A particle in a polyomino of 15 squares

· · A B ·
C D E F G
H I J K L
M N O · ·

A to O are unit squares. Bound the lowest eigenvalue λ of the continuum −∇² in the lettered region, with ψ = 0 on its walls. Then bound the probabilities of some well-occupied squares.

Bounds, including those on probabilities, are rounded outwards (lower ones down, upper ones up). Gaps and the probabilities' ranges come from the printed bounds.

Enlarging the region lowers λ, so the enclosing 5×4 box gives λ ≥ π²(1/25 + 1/16) ≥ 1.011. Rounding it into a disc of the same area 15 also lowers it (Faber–Krahn), so λ ≥ 2.4048²π/15 ≥ 1.211. Along a wall-to-wall chord of length ℓ, the kinetic energy is at least π²/ℓ² per unit probability. Summed over the axis-parallel chords through a point, 1/ℓ² is 1/25 + 1/16 = 41/400 in E and J; 1/25 + 1/9 = 34/225 in C, D, F, H, I and K; 1/16 + 1/9 = 25/144 in O; 1/9 + 1/9 = 2/9 in M and N; 1/25 + 1/4 = 29/100 in G and L; 1/16 + 1/4 = 5/16 in A; and no less in B. So λ ≥ 41π²/400 ≥ 1.011.

The inscribed 3×3 rectangle CDEHIJMNO gives λ ≤ 2π²/9 ≤ 2.194. A better trial state mixes the normalized ground states of three rectangles, each extended by zero: u₁ on CDEHIJMNO (3×3, level 2.194), u₂ on CDEFGHIJKL (5×2, level 2.863) and u₃ on ABEFJK (2×3, level 3.565). Where they overlap, (∫uᵢuⱼ, ∫∇uᵢ·∇uⱼ) is (0.593, 0.886) for u₁u₂; (0.113, −0.384) for u₁u₃; (0.597, 0.892) for u₂u₃. These are rounded to the safe side, and ψ = 10u₁ + 3u₂ + 4u₃ has ∫ψ² ≥ 183.948 and ∫|∇ψ|² ≤ 346.055, so λ ≤ 1.882.

Hersch's method gives each shared edge its own number p, and adds p∫ψ² over that edge to the energy on one side and −p∫ψ² on the other, which changes nothing in total. Each square then separates into intervals with these Robin coefficients at their ends (∞ at walls), and λ is at least the lowest square's level. The table gives each interval's two coefficients and its ground state, with rounded constants and coordinates measured within the square, and adds up the exact levels, each rounded down.

square | x ends: ground state | y ends: ground state | level ≥
A | (∞, 0.21): sin(1.69x) | (−1.39, ∞): sinh(1.12(1−y)) | 2.870 − 1.266 = 1.604
B | (−0.21, ∞): sin(1.42(1−x)) | (−1.14, ∞): sinh(0.657(1−y)) | 2.028 − 0.432 = 1.596
C | (∞, −0.84): sin(0.682x) | (−0.6, ∞): sin(1.05(1−y)) | 0.464 + 1.108 = 1.572
D | (0.84, −0.53): sinh(0.350x + 0.44) | (−0.35, ∞): sin(1.31(1−y)) | −0.123 + 1.715 = 1.592
E | (0.53, 0.28): cos(0.864x − 0.55) | (−0.07, 1.39): sin(0.913(1−y) + 0.58) | 0.746 + 0.833 = 1.579
F | (−0.28, 1.51): sin(0.752(1−x) + 0.46) | (0.16, 1.14): cos(1.01y − 0.16) | 0.565 + 1.011 = 1.576
G | (−1.51, ∞): sinh(1.30(1−x)) | (0.44, ∞): sin(1.81(1−y)) | −1.696 + 3.273 = 1.577
H | (∞, −0.85): sin(0.661x) | (0.66, 0.6): cos(1.07y − 0.55) | 0.436 + 1.137 = 1.573
I | (0.85, −0.01): cos(0.802x − 0.81) | (0.69, 0.35): cos(0.967y − 0.62) | 0.643 + 0.935 = 1.578
J | (0.01, 0.79): cos(0.795x − 0.013) | (1.22, 0.07): cos(0.971y − 0.90) | 0.631 + 0.942 = 1.573
K | (−0.79, 0.97): sinh(0.744(1−x) + 1.0) | (∞, −0.16): sin(1.46y) | −0.555 + 2.136 = 1.581
L | (−0.97, ∞): sin(0.299(1−x)) | (∞, −0.44): sin(1.23y) | 0.089 + 1.503 = 1.592
M | (∞, −0.78): sin(0.795x) | (∞, −0.66): sin(0.976y) | 0.631 + 0.953 = 1.584
N | (0.78, 0.09): cos(0.849x − 0.74) | (∞, −0.69): sin(0.935y) | 0.720 + 0.874 = 1.594
O | (−0.09, ∞): sin(1.51(1−x)) | (∞, −1.22): sinh(0.831y) | 2.284 − 0.690 = 1.594

Hence λ ≥ 1.572, set by C. Subdividing tightens this. Each row below uses the optimal p on its grid for the lower bound, and Rayleigh–Ritz with piecewise biquadratic functions for the upper one. Graded parts grow as 1:3:5:… from both ends.

parts per side | numbers p | functions | lower | upper | gap/upper | time
1 | 21 | 43 | 1.581 | 1.723 | 8.2% | 9 ms
2 equal | 102 | 205 | 1.639 | 1.709 | 4.1% | 20 ms
4 equal | 444 | 889 | 1.672 | 1.704 | 1.9% | 50 ms
8 equal | 1848 | 3697 | 1.688 | 1.702 | 0.82% | 0.2 s
8 graded | 1848 | 3697 | 1.6929 | 1.7006 | 0.45% | 0.2 s
16 graded | 7536 | 15073 | 1.6982 | 1.7004 | 0.13% | 1.0 s

The certificate's 1.572 closes 74% of the gap between Faber–Krahn's 1.211 and the upper bound 1.7004.

Add a potential ±v where the ground state has probability P. As a trial state it gives λ(±v) ≤ λ ± vP, so with λ ≤ 1.7004, Hersch's lower bounds on λ(+v) and λ(−v) confine P.

place | v | λ(+v) ≥ | λ(−v) ≥ | proved range of P | best trial state
I | 0.2 | 1.7370 | 1.6536 | 18.3% to 23.4% | 20.9%
J | 0.5 | 1.7886 | 1.5946 | 17.6% to 21.2% | 19.4%
E | 0.5 | 1.7720 | 1.6092 | 14.3% to 18.3% | 16.2%
F | 0.5 | 1.7370 | 1.6452 | 7.3% to 11.1% | 9.0%